Temple and Schur bounds for Fe₄ as a butterfly

All 4 sites are Fe³⁺ (s = 5/2). H = Σ J Sᵢ·Sⱼ over 5 bonds (model values, cm⁻¹):
J = 50 on 1–2
J = 30 on 1–3, 1–4, 2–3
J = 26 on 2–4
Bound E(S), the lowest energy of total spin S, and find the ground state's spin.

Bounds are rounded outwards (lower ones down, upper ones up), and the squared elements w and the terms of Schur's sum are rounded up. Errors and differences come from the printed numbers.

With S(…) summing spins, H is H₀ = 50 S₁·S₂ + 30 S(1,2)·S(3,4) plus V = −4 S₂·S₄. If S(1,2) and S(3,4) have spins a and b, H₀ has Kambe's levels ε = 10 a(a+1) − 15 b(b+1) + 15 S(S+1) − 437.5. Also −4 S₂·S₄ ≥ −4×(5/2)×(5/2) = −25.

By Weyl, a sector's nth level is at least its nth ε − 25; ρ is this bound for n = 2. Its first Kambe state has ⟨H⟩ = η ≥ E, where each bond of V adds J × projection factors × the dot product of the groups it joins. V's squared elements w to other states follow from 6j symbols, and only nonzero ones are listed. Temple gives E ≥ η − Σw/(ρ − η) if η < ρ. The Schur complement gives E ≥ L if L < ρ and Σ w/(ε − 25 − L) ≤ η − L.

S = 2, 21 multiplets: (a, b) = (3, 5) at ε = −677.5, (4, 5) at −597.5, (2, 4) at −587.5, (3, 4) at −527.5, …
  η = −677.5 − 4×(1/2)×(1/2)×(−18) = −659.5, and ρ = −622.5.
  To (4, 5) at −597.5: w = 4²×5/3 < 26.67
  To (2, 4) at −587.5: w = 4²×495/112 < 70.72
  To (3, 4) at −527.5: w = 4²×11/24 < 7.334
  To (4, 4) at −447.5: w = 4²×5/378 < 0.2117
  Temple: E ≥ −659.5 − 104.9357/37 ≥ −662.34.
  Schur: L = −661.69 works, as 26.67/39.19 + 70.72/49.19 + 7.334/109.19 + 0.2117/189.19 ≤ 0.681 + 1.438 + 0.068 + 0.002 = 2.189 ≤ 2.19.

S = 3, 24 multiplets: (a, b) = (2, 5) at ε = −647.5, (3, 5) at −587.5, (1, 4) at −537.5, (4, 5) at −507.5, …
  η = −647.5 − 4×(1/2)×(1/2)×(−12) = −635.5, and ρ = −612.5.
  To (3, 5) at −587.5: w = 4²×243/56 < 69.43
  To (1, 4) at −537.5: w = 4²×44/9 < 78.23
  To (2, 4) at −497.5: w = 4²×11/24 < 7.334
  To (3, 4) at −437.5: w = 4²×9/112 < 1.286
  Temple: E ≥ −635.5 − 156.28/23 ≥ −642.30.
  Schur: L = −639.2 works, as 69.43/26.7 + 78.23/76.7 + 7.334/116.7 + 1.286/176.7 ≤ 2.601 + 1.02 + 0.063 + 0.008 = 3.692 ≤ 3.7.

S = 1, 15 multiplets: (a, b) = (4, 5) at ε = −657.5, (3, 4) at −587.5, (5, 5) at −557.5, (2, 3) at −527.5, …
  η = −657.5 − 4×(1/2)×(1/2)×(−24) = −633.5, and ρ = −612.5.
  To (3, 4) at −587.5: w = 4²×275/81 < 54.33
  To (5, 5) at −557.5: w = 4²×3/8 = 6
  To (4, 4) at −507.5: w = 4²×11/36 < 4.889
  To (5, 4) at −407.5: w = 4²×1/1296 < 0.01235
  Temple: E ≥ −633.5 − 65.23135/21 ≥ −636.61.
  Schur: L = −635.98 works, as 54.33/23.48 + 6/53.48 + 4.889/103.48 + 0.01235/203.48 ≤ 2.314 + 0.113 + 0.048 + 0.001 = 2.476 ≤ 2.48.

Diagonalization certifies −660.77197 ≤ E(2) ≤ −660.77196. Errors from that upper end, relative to η − E ≈ −659.5 + 660.77196 = 1.27196, with Schur and Ritz keeping the lowest Kambe states exactly:
  Weyl: ≥ −702.5 (3281%)
  Temple: ≥ −662.34 (123%)
  1 state: ≥ −661.69 (72%), ≤ −659.5 (100%)
  2 states: ≥ −661.35 (45%), ≤ −659.81 (76%)
  3 states: ≥ −660.808 (2.8%), ≤ −660.66 (8.8%)
  5 states: ≥ −660.77253 (0.045%), ≤ −660.7691 (0.22%)
  9 states: ≥ −660.77197 (<0.01%), ≤ −660.77193 (<0.01%)

For other spins Weyl gives E(0) ≥ −612.5 from (5, 5), E(4) ≥ −592.5 from (1, 5), E(5) ≥ −462.5 from (0, 5), and no less for the rest. So S = 2 is lowest, by between −639.2 + 660.77196 = 21.57196 and −635.5 + 660.77197 = 25.27197 cm⁻¹.